Contact forces on a line: energy bounds for AAB, AAAB, AAAAB and AAAAAB with masses 6 : 1

Particles on a continuous line, at zero total momentum, have H = Σpᵢ²/2mᵢ − Σgᵢⱼ δ(xᵢ − xⱼ), with ħ = 1, masses m_A = 6 and m_B = 1, and couplings g_AA = 2 and g_AB = 1. Like particles are bosons. Bound the bottom E of the spectrum of AAB, AAAB, AAAAB and AAAAAB, and test its stability.

Bounds given as decimals are rounded outwards (lower ones down, upper ones up), and decimal values of ε down. Percentages come from the printed numbers.

Pairs. If the kinetic energy is shared out as Σaᵢⱼpᵢⱼ², with pᵢⱼ conjugate to xᵢ − xⱼ, each attractive pair contributes at least −g²/4a. With μ the reduced mass, the naive a = 1/[2μ(N − 1)], for N particles, drops the pairs' overall motion, and Hall and Post's a = (mᵢ + mⱼ)/(2μΣm) does not. Their optimized version also mixes spectators' momenta into each pᵢⱼ (particles are numbered alphabetically). Percentages are gaps to the best upper bound, relative to its size.
For AAB, the attractive pairs AA and AB get a = (1/12, 7/24) and E ≥ −12 + 2 × (−6/7) = −96/7 (80%), or a = (2/13, 49/156) and E ≥ −13/2 + 2 × (−39/49) = −793/98 (6.2%). With p₁₂ = (p₁ − p₂)/2 and p₁₃ = (p₁ − p₃)/2 + (11/24)p₂, the shares can be a = (0.16568, 0.28248), rounded down, and E ≥ −7.806 (2.5%).
For AAAB, the attractive pairs AA and AB get a = (1/18, 7/36) and E ≥ 3 × (−18) + 3 × (−9/7) = −405/7 (110%), or a = (2/19, 49/228) and E ≥ 3 × (−19/2) + 3 × (−57/49) = −3135/98 (16%). With p₁₂ = (p₁ − p₂)/2 and p₁₄ = (p₁ − p₄)/2 + (5/11)(p₂ + p₃), the shares can be a = (0.11059, 0.18709), rounded down, and E ≥ −31.14 (13%).
For AAAAB, the attractive pairs AA and AB get a = (1/24, 7/48) and E ≥ 6 × (−24) + 4 × (−12/7) = −1056/7 (128%), or a = (2/25, 49/300) and E ≥ 6 × (−25/2) + 4 × (−75/49) = −3975/49 (22%). With p₁₂ = (p₁ − p₂)/2 and p₁₅ = (p₁ − p₅)/2 + (5/11)(p₂ + p₃ + p₄), the shares can be a = (0.083044, 0.13956), rounded down, and E ≥ −79.42 (20%).
For AAAAAB, the attractive pairs AA and AB get a = (1/30, 7/60) and E ≥ 10 × (−30) + 5 × (−15/7) = −2175/7 (139%), or a = (2/31, 49/372) and E ≥ 10 × (−31/2) + 5 × (−93/49) = −8060/49 (27%). With p₁₂ = (p₁ − p₂)/2 and p₁₆ = (p₁ − p₆)/2 + (5/11)(p₂ + p₃ + p₄ + p₅), the shares can be a = (0.06648, 0.1112), rounded down, and E ≥ −161.7 (25%).

Orderings. Cut space into the orderings of the particles, and split each contact's g into shares y and y′ for the two orderings that meet there. In one ordering, give the particles numbers u that step up by y from left to right. Completing the squares |∂ᵢΨ + 2mᵢuᵢΨ|², with Σmu shifted to 0, absorbs those shares and leaves the energy ε = −2[Σmu² − (Σmu)²/Σm], so E ≥ min ε. One choice is y = g/2. Another is Barta's, 2mᵢuᵢ = −∂ᵢ ln ψ for ψ = exp(−Σκᵢⱼ|xᵢ − xⱼ|) with κ = μg, and then ε is ψ's local energy. Mirror images are counted together.
For AAB, κ = 6 (AA) and 6/7 (AB).
ordering | ε for y = g/2 | 2mu from ψ | its ε
AAB | −102/13 | −48/7, 36/7, 12/7 | −372/49
ABA | −6 | −48/7, 0, 48/7 | −384/49
Halving is limited by AAB, where u = (0, 1, 3/2) and E ≥ −2[33/4 − (15/2)²/13] = −102/13 (3.0%). Barta's choice is limited by ABA, and gives E ≥ −384/49 (2.9%).
For AAAB, κ = 6 (AA) and 6/7 (AB).
ordering | ε for y = g/2 | 2mu from ψ | its ε
AAAB | −537/19 | −90/7, −6/7, 78/7, 18/7 | −1347/49
AABA | −465/19 | −90/7, −6/7, 6/7, 90/7 | −1371/49
Halving is limited by AAAB, where u = (0, 1, 2, 5/2) and E ≥ −2[145/4 − (41/2)²/19] = −537/19 (2.5%). Barta's choice is limited by AABA, and gives E ≥ −1371/49 (1.5%).
For AAAAB, κ = 6 (AA) and 6/7 (AB).
ordering | ε for y = g/2 | 2mu from ψ | its ε
AAAAB | −1692/25 | −132/7, −48/7, 36/7, 120/7, 24/7 | −3240/49
AAABA | −1548/25 | −132/7, −48/7, 36/7, 12/7, 132/7 | −468/7
AABAA | −60 | −132/7, −48/7, 0, 48/7, 132/7 | −3288/49
Halving is limited by AAAAB, where u = (0, 1, 2, 3, 7/2) and E ≥ −2[385/4 − (79/2)²/25] = −1692/25 (2.1%). Barta's choice is limited by AABAA, and gives E ≥ −3288/49 (1.2%).
For AAAAAB, κ = 6 (AA) and 6/7 (AB).
ordering | ε for y = g/2 | 2mu from ψ | its ε
AAAAAB | −4095/31 | −174/7, −90/7, −6/7, 78/7, 162/7, 30/7 | −6345/49
AAAABA | −3855/31 | −174/7, −90/7, −6/7, 78/7, 18/7, 174/7 | −6393/49
AAABAA | −3735/31 | −174/7, −90/7, −6/7, 6/7, 90/7, 174/7 | −6417/49
Halving is limited by AAAAAB, where u = (0, 1, 2, 3, 4, 9/2) and E ≥ −2[801/4 − (129/2)²/31] = −4095/31 (1.8%). Barta's choice is limited by AAABAA, and gives E ≥ −6417/49 (0.92%).

Best shares. Maximizing min ε, with y + y′ ≥ g at each contact, is a convex problem, whose solution is rounded here. The last column compares its multipliers with the orderings' probabilities in the best one-term trial state shown below, each rounded so that they add up to 1. For AAB:
ordering | y | ε | probability
AAB | 1, 0.437 | −7.621 | 0.887 / 0.889
ABA | 0.563, 0.563 | −7.608 | 0.113 / 0.111
So E ≥ −7.621, and with six decimals in y, E ≥ −7.61933 (0.0021%, 0.06 s).
For AAAB:
ordering | y | ε | probability
AAAB | 1, 1, 0.373 | −27.58 | 0.830 / 0.833
AABA | 1, 0.5, 0.627 | −27.58 | 0.170 / 0.167
So E ≥ −27.58, and with six decimals in y, E ≥ −27.5722 (0.0015%, 0.02 s).
For AAAAB:
ordering | y | ε | probability
AAAAB | 1, 1, 1, 0.31 | −66.30 | 0.794 / 0.797
AAABA | 1, 1, 0.437, 0.69 | −66.30 | 0.147 / 0.145
AABAA | 1, 0.563, 0.563, 1 | −66.24 | 0.059 / 0.058
So E ≥ −66.30, and with six decimals in y, E ≥ −66.2872 (0.0011%, 0.02 s).
For AAAAAB:
ordering | y | ε | probability
AAAAAB | 1, 1, 1, 1, 0.246 | −129.8 | 0.767 / 0.770
AAAABA | 1, 1, 1, 0.373, 0.754 | −129.8 | 0.135 / 0.133
AAABAA | 1, 1, 0.5, 0.627, 1 | −129.8 | 0.098 / 0.097
So E ≥ −129.8, and with six decimals in y, E ≥ −129.765 (0.0015%, 0.02 s).

Upper bounds. The state exp(−Σ c × gap between neighbours) is continuous if each rate c depends only on the two groups that the gap separates, and an ordering then has weight Π1/c, as does its mirror image.
For AAB, ψ has c = 48/7 (A|AB) and 12/7 (B|AA), and the weighted mean of its ε gives E ≤ −160/21. A sum of six such terms gives −7.61917 (0.02 s).
For AAAB, ψ has c = 90/7 (A|AAB), 18/7 (B|AAA) and 96/7 (AA|AB), and the weighted mean of its ε gives E ≤ −193/7. A sum of six such terms gives −27.5718 (0.1 s).
For AAAAB, ψ has c = 132/7 (A|AAAB), 24/7 (B|AAAA), 180/7 (AA|AAB) and 144/7 (AB|AAA), and the weighted mean of its ε gives E ≤ −464/7. A sum of six such terms gives −66.2865 (0.08 s).
For AAAAAB, ψ has c = 174/7 (A|AAAAB), 30/7 (B|AAAAA), 264/7 (AA|AAAB), 192/7 (AB|AAAA) and 270/7 (AAA|AAB), and the weighted mean of its ε gives E ≤ −2725/21. A sum of six such terms gives −129.763 (0.1 s).

Result. The same method bounds the fragments, whose energies are the break-up thresholds. For AAB, −7.61933 ≤ E ≤ −7.61917. The thresholds obey E(AA) ≥ −6 and E(AB) ≥ −3/7, so AAB is stable by at least 1.6. For AAAB, −27.5722 ≤ E ≤ −27.5718. The thresholds obey E(AAA) ≥ −24.0000, E(AAB) ≥ −7.6194 and E(AB) + E(AA) ≥ −6.4286, so AAAB is stable by at least 3.5. For AAAAB, −66.2872 ≤ E ≤ −66.2865. The thresholds obey E(AAAA) ≥ −60.0000, E(AAAB) ≥ −27.5722, E(AAA) + E(AB) ≥ −24.4286 and E(AAB) + E(AA) ≥ −13.6194, so AAAAB is stable by at least 6.2. For AAAAAB, −129.765 ≤ E ≤ −129.763. The thresholds obey E(AAAAA) ≥ −120.000, E(AAAAB) ≥ −66.288, E(AAAA) + E(AB) ≥ −60.429 and E(AAAB) + E(AA) ≥ −33.573, and the rest are no lower than the last, so AAAAAB is stable by at least 9.7.